Local energies for a lattice exciton on a graph of six sites and nine bonds

The bonds ⟨ij⟩ are 1–2, 1–3, 2–4, 2–5, 2–6, 3–4, 3–5, 3–6, 5–6. An electron hops with amplitude −t and a hole with −t′. They have energy U on the same site and V on bonded sites. Enclose the lowest eigenvalue E₀ for
  (a) t = 1 on 1–2, 1–3, 2–4, 3–4 and 3 elsewhere; t′ = 3 on 5–6, 1 on 1–2, 1–3, 2–4, 3–4 and 4 elsewhere; U = −8; V = −1
  (b) t = 1 on 5–6 and 3 elsewhere; t′ = 4 on 2–5, 2–6, 3–5, 3–6 and 2 elsewhere; U = −3; V = −2

Bounds are rounded outwards (lower ones down, upper ones up). Percentages come from the rounded numbers as printed.

(a) Let ψ depend on the particles' sites, in the order named. No off-diagonal element is positive, so by Perron–Frobenius some ground state is nonnegative and has every symmetry. Up to the site permutations (1 4), (2 3) and (5 6), the amplitudes (with their weights) are ψ₁ on [1,1] (2), ψ₂ on [1,2] (4), ψ₃ on [1,4] (2), ψ₄ on [1,5] (4), ψ₅ on [2,1] (4), ψ₆ on [2,2] (2), ψ₇ on [2,3] (2), ψ₈ on [2,5] (4), ψ₉ on [5,1] (4), ψ₁₀ on [5,2] (4), ψ₁₁ on [5,5] (2), ψ₁₂ on [5,6] (2). The weight w counts the configurations that share an amplitude. H is symmetric for the squared norm Σ wψ², and ⟨H⟩ = Σ wψ(Hψ)/Σ wψ². On the amplitudes, H acts as
  (Hψ)₁ = −8ψ₁ − 2ψ₂ − 2ψ₅
  (Hψ)₂ = −ψ₁ − ψ₂ − ψ₃ − 8ψ₄ − ψ₆ − ψ₇
  (Hψ)₃ = −2ψ₂ − 2ψ₅
  (Hψ)₄ = −8ψ₂ − 3ψ₄ − 2ψ₈
  (Hψ)₅ = −ψ₁ − ψ₃ − ψ₅ − ψ₆ − ψ₇ − 6ψ₉
  (Hψ)₆ = −2ψ₂ − 2ψ₅ − 8ψ₆ − 8ψ₈ − 6ψ₁₀
  (Hψ)₇ = −2ψ₂ − 2ψ₅ − 8ψ₈ − 6ψ₁₀
  (Hψ)₈ = −2ψ₄ − 4ψ₆ − 4ψ₇ − 4ψ₈ − 3ψ₁₁ − 3ψ₁₂
  (Hψ)₉ = −6ψ₅ − 3ψ₉ − 2ψ₁₀
  (Hψ)₁₀ = −3ψ₆ − 3ψ₇ − 2ψ₉ − 4ψ₁₀ − 4ψ₁₁ − 4ψ₁₂
  (Hψ)₁₁ = −6ψ₈ − 8ψ₁₀ − 8ψ₁₁ − 6ψ₁₂
  (Hψ)₁₂ = −6ψ₈ − 8ψ₁₀ − 6ψ₁₁ − ψ₁₂
The row sums are −12, −13, −4, −13, −11, −26, −18, −20, −11, −20, −28, −21, so E₀ ≥ −28 (Gershgorin).

For any positive ψ, the lowest level is a weighted average of the entry-by-entry ratios Hψ/ψ, as the overlap of ψ with that nonnegative ground state shows. So the least ratio is a lower bound (Barta), while ⟨H⟩ is an upper bound. ψ = (1, 1, 1, 1, 1, 5, 3, 4, 1, 4, 6, 5) gives Hψ = (−12, −19, −4, −19, −17, −100, −60, −83, −17, −86, −134, −97), with ratios of about −12, −19, −4, −19, −17, −20, −20, −20.75, −17, −21.5, −22.33, −19.4. The least gives E₀ ≥ −67/3 ≥ −22.3334, and ⟨H⟩ = (−24 − 76 − 8 − 76 − 68 − 1000 − 360 − 1328 − 68 − 1376 − 1608 − 970)/(2 + 4 + 2 + 4 + 4 + 50 + 18 + 64 + 4 + 64 + 72 + 50) = −3481/169 ≤ −20.5976.

ψ = (1, 3, 1, 3, 2, 13, 8, 11, 2, 12, 19, 14) gives Hψ = (−18, −50, −10, −55, −37, −274, −170, −233, −42, −247, −398, −290), with ratios of about −18, −16.67, −10, −18.33, −18.5, −21.08, −21.25, −21.18, −21, −20.58, −20.95, −20.71. The least gives E₀ ≥ −85/4 = −21.25, and ⟨H⟩ = (−36 − 600 − 20 − 660 − 296 − 7124 − 2720 − 10252 − 336 − 11856 − 15124 − 8120)/(2 + 36 + 2 + 36 + 16 + 338 + 128 + 484 + 16 + 576 + 722 + 392) = −4762/229 ≤ −20.7947.

Hence −21.25 ≤ E₀ ≤ −20.7947, a gap of 3.6% of the trial energy's depth below the best unsymmetrized configuration (at −8). Numerically (uncertified) E₀ ≈ −20.8331, so the lower bound has 92% of the slack.

(b) Now
  (Hψ)₁ = −3ψ₁ − 4ψ₂ − 6ψ₅
  (Hψ)₂ = −2ψ₁ − 2ψ₂ − 2ψ₃ − 8ψ₄ − 3ψ₆ − 3ψ₇
  (Hψ)₃ = −4ψ₂ − 6ψ₅
  (Hψ)₄ = −8ψ₂ − 2ψ₄ − 6ψ₈
  (Hψ)₅ = −3ψ₁ − 3ψ₃ − 2ψ₅ − 2ψ₆ − 2ψ₇ − 6ψ₉
  (Hψ)₆ = −6ψ₂ − 4ψ₅ − 3ψ₆ − 8ψ₈ − 6ψ₁₀
  (Hψ)₇ = −6ψ₂ − 4ψ₅ − 8ψ₈ − 6ψ₁₀
  (Hψ)₈ = −6ψ₄ − 4ψ₆ − 4ψ₇ − 4ψ₈ − 3ψ₁₁ − 3ψ₁₂
  (Hψ)₉ = −6ψ₅ − ψ₉ − 4ψ₁₀
  (Hψ)₁₀ = −3ψ₆ − 3ψ₇ − 4ψ₉ − 3ψ₁₀ − 4ψ₁₁ − 4ψ₁₂
  (Hψ)₁₁ = −6ψ₈ − 8ψ₁₀ − 3ψ₁₁ − 3ψ₁₂
  (Hψ)₁₂ = −6ψ₈ − 8ψ₁₀ − 3ψ₁₁ − 2ψ₁₂
The row sums are −13, −20, −10, −16, −18, −27, −24, −24, −11, −21, −20, −19, so E₀ ≥ −27.

ψ = (2, 3, 2, 3, 2, 4, 4, 4, 2, 3, 3, 3) gives Hψ = (−30, −62, −24, −54, −44, −88, −76, −84, −26, −65, −66, −63), with ratios of about −15, −20.67, −12, −18, −22, −22, −19, −21, −13, −21.67, −22, −21. The least gives E₀ ≥ −22, and ⟨H⟩ = (−120 − 744 − 96 − 648 − 352 − 704 − 608 − 1344 − 208 − 780 − 396 − 378)/(8 + 36 + 8 + 36 + 16 + 32 + 32 + 64 + 16 + 36 + 18 + 18) = −3189/160 ≤ −19.9312.

ψ = (6, 13, 5, 12, 8, 20, 17, 19, 6, 15, 16, 16) gives Hψ = (−118, −255, −100, −242, −159, −412, −352, −392, −114, −308, −330, −314), with ratios of about −19.67, −19.62, −20, −20.17, −19.875, −20.6, −20.71, −20.63, −19, −20.53, −20.625, −19.625. The least gives E₀ ≥ −352/17 ≥ −20.7059, and ⟨H⟩ = (−1416 − 13260 − 1000 − 11616 − 5088 − 16480 − 11968 − 29792 − 2736 − 18480 − 10560 − 10048)/(72 + 676 + 50 + 576 + 256 + 800 + 578 + 1444 + 144 + 900 + 512 + 512) ≤ −20.3134.

Hence −20.7059 ≤ E₀ ≤ −20.3134, a gap of 2.3% of the trial energy's depth below the best unsymmetrized configuration (at −3). Numerically E₀ ≈ −20.3261, so the lower bound has 97% of the slack.